Blume–Emery–Griffiths model on the checkerboard lattice, with J₁, J₂, J₂′, J₃, K₁ and D

The infinite checkerboard lattice consists of the integer points (x, y) with x + y odd, with metric R² = x² + y². Only symmetries that also keep the grid of points with x and y both even count. Each site has a spin S = 0 or ±1, and H = Σ J SᵢSⱼ + Σ K Sᵢ²Sⱼ² + Σ D Sᵢ², counting each pair once, with couplings labelled by symmetry class.

class | R² | example | pairs per site
1 | 2 | (1,0) to (0,1) | 2
2 | 4 | (−1,0) to (1,0) | 1
2′ | 4 | (0,1) to (2,1) | 1
3 | 8 | (−1,0) to (1,2) | 2

Bound the ground-state energy per site, E₀, for (J₁, J₂, J₂′, J₃, K₁, D) = (−6, 2, 5, −1, −2, 8), (−3, 1, −1, 1, 2, −1), (3, 1, 1, 1, −3, 1) and (10, 5, 5, 2, 3, 6).

With spatial averages Q = ⟨S²⟩, C = ⟨SᵢSⱼ⟩ and X = ⟨Sᵢ²Sⱼ²⟩, the energy per site is E = 2J₁C₁ + J₂C₂ + J₂′C₂′ + 2J₃C₃ + 2K₁X₁ + DQ. An inequality that holds in every state of a small cluster can be averaged over all the cluster's symmetry images. That makes it a linear constraint on these moments in any configuration, periodic or not. Below, a, b, c, … are the values on a cluster's sites, in order, and brackets give the classes of their pairs. Each step adds a constraint that the last optimum violates, and minimizes E again. The steps were picked from a wider search, with the final certificate known.

For (−6, 2, 5, −1, −2, 8), E = 8Q − 12C₁ + 2C₂ + 5C₂′ − 2C₃ − 4X₁. Term by term, E ≥ −25 at the moments (Q, C₁, C₂, C₂′, C₃, X₁) = (0, 1, −1, −1, 1, 1).
On the pair a (1,0), b (0,1) [in class 1], the integer N = a−b has ⟨N⟩ = 0 and ⟨N²⟩ = 2Q − 2C₁, so N(N−1) ≥ 0 gives L₁ = Q − C₁ ≥ 0. It was −1 at the last optimum; now linear programming gives E ≥ −17 at (1, 1, −1, −1, 1, 1).
On the right triangle a (1,0), b (0,1), c (2,1) [ab, ac in class 1; bc in 2′], (b+c−2a)(b+c−2a−1) ≥ 0 gives L₂ = 3Q − 4C₁ + C₂′ ≥ 0. It was −2; now E ≥ −11 at (1, 1/2, −1, −1, 1, 1).
On the sites of L₂, 2a² + b² + c² − 2ab − 2ac + 2bc − a²b² − a²c² ≥ 0 in all 3³ states, so L₃ = 2Q − 2C₁ + C₂′ − X₁ ≥ 0. It was −1; now E ≥ −7 at (1, 1, −1, 1, 1, 1).
On (−1,0), (1,0), (0,1) [ac, bc in 1; ab in 2], (2c−a−b)(2c−a−b−1) ≥ 0 gives L₄ = 3Q − 4C₁ + C₂ ≥ 0. It was −2, but (1, 1/2, −1, −1, 1, 0) still reaches −7.
On the sites of L₁, −a² − b² + a²b² ≥ −1 in all 3² states, so L₅ = 1 − 2Q + X₁ ≥ 0. It was −1; now E ≥ −6 at (1, 1/2, −1, 0, 1, 1).
On the sites of L₄, a² + b² + 2ab − ac − bc ≥ 0 in all 3³ states, so L₆ = Q − C₁ + C₂ ≥ 0. It was −1/2; now E ≥ −5 at (1, 2/3, −1/3, 1/3, 1, 1).
The certificate is E + 5 = 5L₃ + 2L₅ + 2L₆ + 2(1 − C₃) + (1 − X₁), in which no term is negative. From above, a search of periodic cells suggests S = −1 where x + y ≡ 1 mod 4; otherwise S = +1 (4-site √2×√2 cell). Per cell SᵢSⱼ sums to 0 over 8, −4 over 4, −4 over 4 and 8 over 8 pairs, and the moments are (1, 0, −1, −1, 1, 1), so E₀ = −5.
Relative to the ordering energy (a uniformly random configuration’s energy minus this one’s), 32/9 + 5 = 77/9, the gap went 234%, 140%, 70%, 23%, 23%, 12%, 0, and dropping one constraint reopens it to 58% (L₃), 12% (L₅) or 12% (L₆). The simpler choice of S = −1 everywhere has moments (1, 1, 1, 1, 1, 1), so the certificate's nonzero term is L₆ = 1, and it lies 2·1 = 2 above the lower bound.

For (−3, 1, −1, 1, 2, −1), E = −Q − 6C₁ + C₂ − C₂′ + 2C₃ + 4X₁. With L₁ to L₆, E ≥ −6 at (1/2, 1/2, 1/2, 1, −1, 0).
On the sites of L₁, −ab + a²b² ≥ 0 in all 3² states, so L₇ = −C₁ + X₁ ≥ 0. It was −1/2; now E ≥ −5 at (1, 1, 1, 1, −1, 1).
On (0,−1), (1,0), (2,1) [ab, bc in 1; ac in 3], (a−2b+c)(a−2b+c−1) ≥ 0 gives L₈ = 3Q − 4C₁ + C₃ ≥ 0. It was −2; now E ≥ −22/5 at (3/5, 1/5, −2/5, 1, −1, 1/5).
On (0,1), (2,1) [in class 2′], (a−b)(a−b−1) ≥ 0 gives L₉ = Q − C₂′ ≥ 0. It was −2/5; now E ≥ −4 at (3/5, 1/5, −2/5, 3/5, −1, 1/5).
On (−1,0), (1,2) [in class 3], a² + b² + 2ab ≥ 0 in all 3² states, so L₁₀ = Q + C₃ ≥ 0. It was −2/5; now E ≥ −11/3 at (2/3, 1/3, −1/3, 2/3, −2/3, 1/3).
On the sites of L₈, a² + c² − ab + 2ac − bc ≥ 0 in all 3³ states, so L₁₁ = Q − C₁ + C₃ ≥ 0. It was −1/3; now E ≥ −13/4 at (3/4, 1/2, −1/4, 3/4, −1/4, 1/2).
On the square a (0,−1), b (−1,0), c (1,0), d (0,1) [ab, ac, bd, cd in 1; ad, bc in 2], N = b+c−a−d has ⟨N⟩ = 0 and ⟨N²⟩ = 4Q − 8C₁ + 4C₂, so N(N−1) ≥ 0 gives L₁₂ = Q − 2C₁ + C₂ ≥ 0. It was −1/2; now E ≥ −11/4 at (3/4, 1/2, 1/4, 3/4, −1/4, 1/2).
On (−1,0), (1,0), (1,2) [ab in 2; bc in 2′; ac in 3], b² + c² − ab + ac − 2bc ≥ 0 in all 3³ states, so L₁₃ = 2Q − C₂ − 2C₂′ + C₃ ≥ 0. It was −1/2; now E ≥ −5/2 at (3/4, 1/2, 1/4, 1/2, −1/4, 1/2).
The certificate is E + 5/2 = (5/2)L₅ + (3/2)L₇ + (3/2)L₁₁ + (3/2)L₁₂ + (1/2)L₁₃. Take S = −1 where y ≡ 1 mod 4; S = +1 for 3; otherwise S = 0 (4-site cell). Per cell SᵢSⱼ sums to 0 over 8, −2 over 4, 2 over 4 and −4 over 8 pairs, and the moments are (1/2, 0, −1/2, 1/2, −1/2, 0), so E₀ = −5/2.
Relative to the ordering energy, 10/9 + 5/2 = 65/18, the gap went 97%, 69%, 53%, 42%, 32%, 21%, 6.9%, 0, and dropping one constraint reopens it to 69% (L₅), 14% (L₇), 14% (L₁₁), 21% (L₁₂) or 6.9% (L₁₃). The simpler choice of S = −1 everywhere has moments (1, 1, 1, 1, 1, 1), so the certificate's nonzero term is L₁₁ = 1, and it lies (3/2)·1 = 3/2 above the lower bound.

For (3, 1, 1, 1, −3, 1), E = Q + 6C₁ + C₂ + C₂′ + 2C₃ − 6X₁. With L₁ to L₁₃, E ≥ −15 at (1, −1, −1, −1, −1, 1).
On the sites of L₈, a² + 2b² + c² + 2ab + 2ac + 2bc − a²b² − b²c² ≥ 0 in all 3³ states, so L₁₄ = 2Q + 2C₁ + C₃ − X₁ ≥ 0. It was −2; now E ≥ −11 at (1, −1, −1, −1, 1, 1).
On the sites of L₂, 2a² + b² + c² + 2ab + 2ac + 2bc − a²b² − a²c² ≥ 0 in all 3³ states, so L₁₅ = 2Q + 2C₁ + C₂′ − X₁ ≥ 0. It was −2; now E ≥ −9 at (1, −1, −1, 1, 1, 1).
On the sites of L₄, a² + b² + 2c² + 2ab + 2ac + 2bc − a²c² − b²c² ≥ 0 in all 3³ states, so L₁₆ = 2Q + 2C₁ + C₂ − X₁ ≥ 0. It was −2, but (1, 0, −1, −1, −1, 1) still reaches −9.
On the sites of L₁₃, ab + ac + bc ≥ −1 in all 3³ states, so L₁₇ = 1 + C₂ + C₂′ + C₃ ≥ 0. It was −2; now E ≥ −25/3 at (1, −1/3, −1/3, −1/3, −1/3, 1).
On the centred square a (0,−1), b (2,−1), c (1,0), d (0,1), e (2,1), add these lines, whose means follow the arrows:
  4c² + a² + b² + d² + e² → 8Q
  2(ac + bc + cd + ce) → 8C₁
  2(ad + be) → 4C₂
  2(ab + de) → 4C₂′
  2(ae + bd) → 4C₃
  −(a²c² + b²c² + c²d² + c²e²) → −4X₁
Over 3⁵ states the least sum is 0, so L₁₈ = 2Q + 2C₁ + C₂ + C₂′ + C₃ − X₁ ≥ 0. It was −2/3; now E ≥ −8 at (1, −1/2, 0, 0, 0, 1).
The certificate is E + 8 = (3/2)L₁₄ + (1/2)L₁₅ + (1/2)L₁₆ + (1/2)L₁₈ + 5(1 − Q) + 3(1 − X₁). Take S = −1 where 3x + y ≡ 1, 3 mod 8; otherwise S = +1 (8-site cell). Per cell SᵢSⱼ sums to −8 over 16, 0 over 8, 0 over 8 and 0 over 16 pairs, which matches the optimum, so E₀ = −8.
Relative to the ordering energy, −2 + 8 = 6, the gap went 117%, 50%, 17%, 17%, 5.6%, 0, and dropping one constraint reopens it to 25% (L₁₄), 17% (L₁₅), 17% (L₁₆) or 5.6% (L₁₈). For general couplings the multipliers are (J₁ − J₂ − J₂′ + 2J₃)/2 on L₁₄, (J₁ − J₂ + J₂′ − 2J₃)/2 on L₁₅, (J₁ + J₂ − J₂′ − 2J₃)/2 on L₁₆, (J₂ + J₂′ + 2J₃ − J₁)/2 on L₁₈, 2J₁ − D on (1 − Q) and −J₁ − 2K₁ on (1 − X₁). Varying J₂ alone, the proof holds for 0 ≤ J₂ ≤ 2. Below 0 the structure is beaten by S = −1 where x ≡ 1 mod 2; otherwise S = +1 (2-site cell), with moments (1, −1, 1, 1, 1, 1). Above 2 it is beaten by S = −1 at (1,0), (0,1), (2,1), (1,2); otherwise S = +1, with periods (4,0), (0,4) (8-site 2×2 cell), with moments (1, 0, −1, 1, −1, 1).

For (10, 5, 5, 2, 3, 6), E = 6Q + 20C₁ + 5C₂ + 5C₂′ + 4C₃ + 6X₁. With L₁ to L₁₈, E ≥ −7 at (1/2, −1/2, 0, 0, 0, 0).
On the sites of L₁, ab + a²b² ≥ 0 in all 3² states, so L₁₉ = C₁ + X₁ ≥ 0. It was −1/2; now E ≥ −20/7 at (4/7, −1/7, −5/7, −5/7, 5/7, 1/7).
On the square a (1,0), b (0,1), c (2,1), d (1,2), add:
  a² + b² + c² + d² → 4Q
  2(ab + ac + bd + cd) → 8C₁
  2(ad + bc) → 4C₂′
Over 3⁴ states the least sum is 0, so L₂₀ = Q + 2C₁ + C₂′ ≥ 0. It was −3/7; now E ≥ −17/7 at (4/7, −1/7, −5/7, −2/7, 2/7, 1/7).
On the square a (0,−1), b (−1,0), c (1,0), d (0,1), add:
  a² + b² + c² + d² → 4Q
  2(ab + ac + bd + cd) → 8C₁
  2(ad + bc) → 4C₂
Over 3⁴ states the least sum is 0, so L₂₁ = Q + 2C₁ + C₂ ≥ 0. It was −3/7; now E ≥ −2 at (1/2, 0, −1/2, −1/2, 0, 0).
On the sites of L₁₈, add:
  2c² + a² + b² + d² + e² → 6Q
  3(ac + bc + cd + ce) → 12C₁
  2(ad + be) → 4C₂
  2(ab + de) → 4C₂′
  2(ae + bd) → 4C₃
Over 3⁵ states the least sum is 0, so L₂₂ = 3Q + 6C₁ + 2C₂ + 2C₂′ + 2C₃ ≥ 0. It was −1/2; now E ≥ −1 at (1/2, 0, −1/2, −1/2, 1/4, 0).
On a (0,−1), b (2,−1), c (−1,0), d (1,0), e (0,1), f (2,1), g (−1,2), k (1,2), add:
  4(d² + e²) → 8Q
  10de + 5(ad + ce + df + ek) + 2(ac + bd + eg + fk) → 38C₁
  4(ae + cd) + 2(bf + gk) → 12C₂
  4(dk + ef) + 2(ab + cg) → 12C₂′
  2(af + be + ck + dg) → 8C₃
  2(a²c² + b²d² + e²g² + f²k²) + a²d² + c²e² + d²f² + e²k² − 2d²e² → 10X₁
Over 3⁸ states the least sum is −4, so L₂₃ = 2 + 4Q + 19C₁ + 6C₂ + 6C₂′ + 4C₃ + 5X₁ ≥ 0. It was −1; now E ≥ −2/3 at (1/3, 0, −1/3, −1/3, 1/6, 0).
The certificate is E + 2/3 = (13/3)L₁₉ + (1/3)L₂₀ + (1/3)L₂₁ + (4/3)L₂₂ + (1/3)L₂₃. Take S = −1 at (3,0), (0,1), (2,3), (−1,4); S = +1 at (−1,0), (2,1), (0,3), (3,4); otherwise S = 0, with periods (6,0), (0,6) (18-site 3×3 cell). Per cell SᵢSⱼ sums to −4 over 36, −4 over 18, −4 over 18 and 4 over 36 pairs, and the moments are (4/9, −1/9, −2/9, −2/9, 1/9, 1/9), so E₀ = −2/3.
Relative to the ordering energy, 20/3 + 2/3 = 22/3, the gap went 86%, 30%, 24%, 18%, 4.5%, 0, and dropping one constraint reopens it to 19% (L₁₉), 1.1% (L₂₀), 1.1% (L₂₁), 7.3% (L₂₂) or 4.5% (L₂₃). The simpler choice of S = −1 where 3x + y ≡ 1 mod 8; S = +1 for 5; otherwise S = 0 (8-site cell) has moments (1/2, −1/4, 0, 0, 0, 1/4), so the certificate's nonzero term is L₂₃ = 1/2, and it lies (1/3)·(1/2) = 1/6 above the lower bound.

The searches whose results were kept took 1 s.